Inner projections for two electrons on a 4-sphere

Two electrons on the surface of a 4-sphere in ℝ⁵ have H = −½(∇₁² + ∇₂²) + V, with V = 10/r along the chord r, for unit radius. For a radius of 10 bohr the energy is E/100 hartree. E is the lowest level of symmetry ³D°, whose states are functions of r times (x₁y₂ − x₂y₁)(z₁ + z₂) + (x₁z₂ − x₂z₁)(y₁ + y₂).

Bounds are rounded outwards (lower ones down, upper ones up). Gaps come from the printed numbers.

Write the state as f(r) times the free state with orbital momenta 1 and 2. On f, H = 7 + K + V, and means ⟨…⟩ have the weight r⁵(4 − r²)³ on [0, 2]. Here Krᵏ = ¼k(k + 12) rᵏ − k(k + 4) rᵏ⁻², so Kr = −5/r + (13/4)r and Kr² = −12 + 7r². Its levels are 0, 7, 16, 27, … ⟨Krᵏ⟩ = 0 and ⟨r⟩ = 1280/1001 give ⟨r⁻¹⟩ = 64/77, ⟨r²⟩ = 12/7, ⟨r³⟩ = 1024/429, ⟨r⁴⟩ = 24/7 and ⟨r⁵⟩ = 12288/2431.

Schwarz's inequality gives V ≥ |g⟩⟨g|/⟨g²/V⟩ for any g. Choosing g = (K − ε)f makes this weaker repulsion solvable: it lifts as many of K's levels above ε as the quadratic form G = ⟨fg⟩ + ⟨g²/V⟩ has negative directions. Try f = 1 + 2r, with Kf = −10/r + (13/2)r and 1/V = r/10:
⟨f²⟩ = ⟨1 + 4r + 4r²⟩ = 1 + 5120/1001 + 48/7 = 1855/143
⟨f Kf⟩ = ⟨−10/r − 20 + (13/2)r + 13r²⟩ = −640/77 − 20 + 640/77 + 156/7 = 16/7
⟨rf²⟩ = ⟨r + 4r² + 4r³⟩ = 1280/1001 + 48/7 + 4096/429 = 53104/3003
⟨rf Kf⟩ = ⟨−10 − 20r + (13/2)r² + 13r³⟩ = −10 − 25600/1001 + 78/7 + 1024/33 = 19816/3003
⟨r(Kf)²⟩ = ⟨100/r − 130r + (169/4)r³⟩ = 6400/77 − 12800/77 + 3328/33 = 4096/231.
So G ≈ 4.0589 − 14.292ε + 1.7684ε², negative from 0.295 to 7.787. K's next level is 7, so this proves only E − 7 ≥ 7. This f has the exact cusp, so (K + V)f = 20 + (13/2)r, with mean 7.84351 and variance 0.528. Temple's bound would need a mean below the free level 7.

At ε = 7.782, two levels must be lifted:
f = 1 + 0.17r − 0.65r²
g = −0.85/r + 0.018 − 0.77044r + 0.5083r²
⟨fg⟩ ≈ −0.2122
⟨g²/V⟩ ≈ 0.07974;
f = 1 + 1.8r + 1.1r²
g = −9/r − 20.982 − 8.1576r − 0.8602r²
⟨fg⟩ ≈ ⟨−9/r − 37.182 − 55.825r − 38.624r² − 10.522r³ − 0.94622r⁴⟩ ≈ −210.619
⟨g²/V⟩ ≈ ⟨8.1/r + 37.768 + 58.708r + 35.781r² + 10.264r³ + 1.4034r⁴ + 0.073994r⁵⟩ ≈ 210.596.
G ≈ [[−0.13246, −0.00125], [−0.00125, −0.023]] is negative definite, so E − 7 ≥ 7.782. Bazley's projection on 1, 2, 4, 8 and 16 of K's eigenfunctions gives 7.000, 7.7794, 7.78227, 7.782752 and 7.7827940.

Building f from the first n of 1, r, r², …, with Rayleigh–Ritz in the same, encloses E − 7. Gaps are relative to V's shift of this level, about 7.78.
n | lower | upper | gap | time
2 | 7.760 | 7.791 | 0.40% | 10 ms
3 | 7.7827933 | 7.7827983 | 6.4×10⁻⁵% | 10 ms
4 | 7.782796525 | 7.782796540 | 1.9×10⁻⁷% | 10 ms
So 14.782796525 ≤ E ≤ 14.782796540.